Ground-state bootstrap of a circuit of five Josephson junctions on three islands

Superconducting islands 1, 2 and 3 and the ground, 0, are joined by the junctions 1–2, 1–3 (area 0.5, flux phase π), 2–0, 2–3 and 3–0 (two pairs at a time). A junction of the default area, 1, has capacitance C and Josephson energy 10, in units of e²/2C. H = 4nᵀc⁻¹n + V, where c is the capacitance matrix in units of C, nⱼ = −i ∂/∂φⱼ counts Cooper pairs, with no cut-off, and
  V = −10 cos φ₂ + 5 cos(φ₁ − φ₃) − 10 cos(φ₁ − φ₂) − 10 cos(φ₂ − φ₃) − 10 cos 2φ₃.
Bound the ground energy E₀ on both sides.

Bounds, including derived ones, are rounded outwards (lower ones down, upper ones up). Gaps and growth factors come from the printed numbers.

Here c = [1.5, −1, −0.5; −1, 3, −1; −0.5, −1, 2.5], so the charging energy is (52n₁² + 48n₁n₂ + 40n₁n₃ + 28n₂² + 32n₂n₃ + 28n₃²)/11. The ground state is invariant under (φ₁, φ₂, φ₃) → (−φ₁, −φ₂, −φ₃). For an angle θ, write i[H, θ] = 2κm with [θ, m] = i, and V′ = i[m, V]. The stationarity of m sin tθ is the recursion 2κt⟨m cos tθ m⟩ = ⟨V′ sin tθ⟩ − ½κt³⟨cos tθ⟩. For instance, at t = 1:
  θ = φ₁ − φ₃: κ = 40/11, m = 0.8n₁ + 0.2n₂ − 0.2n₃, V′ = 2 sin φ₂ − 5 sin(φ₁ − φ₃) + 6 sin(φ₁ − φ₂) + 4 sin(φ₂ − φ₃) − 4 sin 2φ₃
    ⟨m cos θ m⟩ = (−55 + 44⟨cos(φ₁ + φ₃)⟩ − 40⟨cos(φ₁ − φ₃)⟩ + 44⟨cos(φ₁ − φ₂)⟩ + 66⟨cos(φ₂ − φ₃)⟩ − 22⟨cos(φ₁ + φ₂ − φ₃)⟩ + 22⟨cos(φ₁ − φ₂ − φ₃)⟩ + 55⟨cos(2φ₁ − 2φ₃)⟩ − 66⟨cos(2φ₁ − φ₂ − φ₃)⟩ − 44⟨cos(φ₁ + φ₂ − 2φ₃)⟩ − 44⟨cos(φ₁ − 3φ₃)⟩)/160
  θ = φ₁ − φ₂: κ = 32/11, m = 0.875n₁ − 0.125n₂ + 0.125n₃, V′ = −1.25 sin φ₂ − 3.75 sin(φ₁ − φ₃) + 10 sin(φ₁ − φ₂) − 2.5 sin(φ₂ − φ₃) + 2.5 sin 2φ₃
    ⟨m cos θ m⟩ = (440 + 55⟨cos φ₁⟩ + 110⟨cos(φ₁ − φ₃)⟩ − 128⟨cos(φ₁ − φ₂)⟩ − 165⟨cos(φ₂ − φ₃)⟩ − 55⟨cos(φ₁ − 2φ₂)⟩ + 165⟨cos(2φ₁ − φ₂ − φ₃)⟩ − 440⟨cos(2φ₁ − 2φ₂)⟩ − 110⟨cos(φ₁ − φ₂ + 2φ₃)⟩ + 110⟨cos(φ₁ − φ₂ − 2φ₃)⟩ − 110⟨cos(φ₁ − 2φ₂ + φ₃)⟩)/512

For a real periodic F, H is the local energy ε = (H exp F)/exp F plus a positive form in the operators ∂ⱼ − ∂ⱼF. Take
  F = cos φ₂ − 0.2 cos(φ₁ − φ₃) + cos(φ₁ − φ₂) + 1.2 cos(φ₂ − φ₃) + 0.5 cos 2φ₃
  ∂₁F = 0.2 sin(φ₁ − φ₃) − sin(φ₁ − φ₂)
  ∂₂F = −sin φ₂ + sin(φ₁ − φ₂) − 1.2 sin(φ₂ − φ₃)
  ∂₃F = −0.2 sin(φ₁ − φ₃) + 1.2 sin(φ₂ − φ₃) − sin 2φ₃
  ε = (−1552 − 100 cos φ₁ − 2050 cos φ₂ − 360 cos φ₃ + 40 cos(φ₁ + φ₃) + 935 cos(φ₁ − φ₃) − 1854 cos(φ₁ − φ₂) + 350 cos 2φ₂ − 360 cos(φ₂ + φ₃) − 1910 cos(φ₂ − φ₃) − 1350 cos 2φ₃ − 40 cos(φ₁ + φ₂ − φ₃) + 40 cos(φ₁ − φ₂ − φ₃) + 100 cos(φ₁ − 2φ₂) + 360 cos(2φ₂ − φ₃) + 400 cos(φ₂ + 2φ₃) − 400 cos(φ₂ − 2φ₃) + 20 cos(2φ₁ − 2φ₃) − 120 cos(2φ₁ − φ₂ − φ₃) + 400 cos(2φ₁ − 2φ₂) − 96 cos(φ₁ + φ₂ − 2φ₃) − 40 cos(φ₁ − 3φ₃) + 100 cos(φ₁ − φ₂ + 2φ₃) − 100 cos(φ₁ − φ₂ − 2φ₃) + 240 cos(φ₁ − 2φ₂ + φ₃) + 432 cos(2φ₂ − 2φ₃) + 360 cos(φ₂ − 3φ₃) + 350 cos 4φ₃)/275
A sum of squares proves ε ≥ −23.9, so E₀ ≥ −23.9.

At level L, an operator O combines products of up to L of V's exponentials, and of up to L − 1 with one nⱼ. Every state has ⟨O†O⟩ ≥ 0, and the ground state is stationary and has ⟨O†[H, O]⟩ ≥ 0 too. The least and greatest ⟨H⟩ that they allow bound E₀, by exactly checked semidefinite duals. The gap is from the lower bound to the best trial energy, relative to the zero-point energy, E₀ − min V ≈ 12.9.

L | operators | lower, from ⟨O†O⟩ alone | lower | upper | gap | seconds
1 | 14 | −23.8 | −23.4 | none | 0.10 | 0.1
2 | 88 | −22.134 | −22.1015 | −11.0 | 5.6×10⁻⁴ | 27

Trial states give E₀ ≤ −19.3 (a product state) and E₀ ≤ −22.0943 (all |nⱼ| ≤ 9). With constraints left out at level 2:

restriction | lower | distance from the best trial energy grows by
no exponential multiplies an nⱼ | −22.20 | ×15
only multiples of one term's angle | −22.134 | ×5.5
no new operator uses φ₁ − φ₂ | −22.151 | ×7.9

The constraints bound other means too. The last two columns are uncertified.

mean of | certified at level 2, with ⟨H⟩ ≤ the trial energy | an optimum of ⟨O†O⟩ ≥ 0 at level 1 | product state
cos(φ₁ − φ₂) | [0.726, 0.741] | 0.72 | 0.52
cos(φ₁ − φ₃) | [0.592, 0.607] | 0.50 | 0.53
cos φ₂ | [0.8557, 0.8576] | 0.85 | 0.89
cos(φ₂ − φ₃) | [0.8533, 0.8567] | 0.84 | 0.80

The mean of 5 cos(φ₁ − φ₃) is provably positive, so that term is frustrated. O = −0.2 sin φ₂ − 0.4 sin(φ₁ − φ₃) − sin(φ₁ − φ₂) − 0.7 sin(φ₂ − φ₃) has zero mean, ⟨O[H, O]⟩ ≤ 4.072 and ⟨O²⟩ ≥ 1.007, so E₁ − E₀ ≤ 4.044 (diagonalization gives 3.645). The harmonic approximation min V + ½Σω, with min V ≈ −35 and ω ≈ 3.18, 8.94, 15.16, gives −21.36, which is provably too high.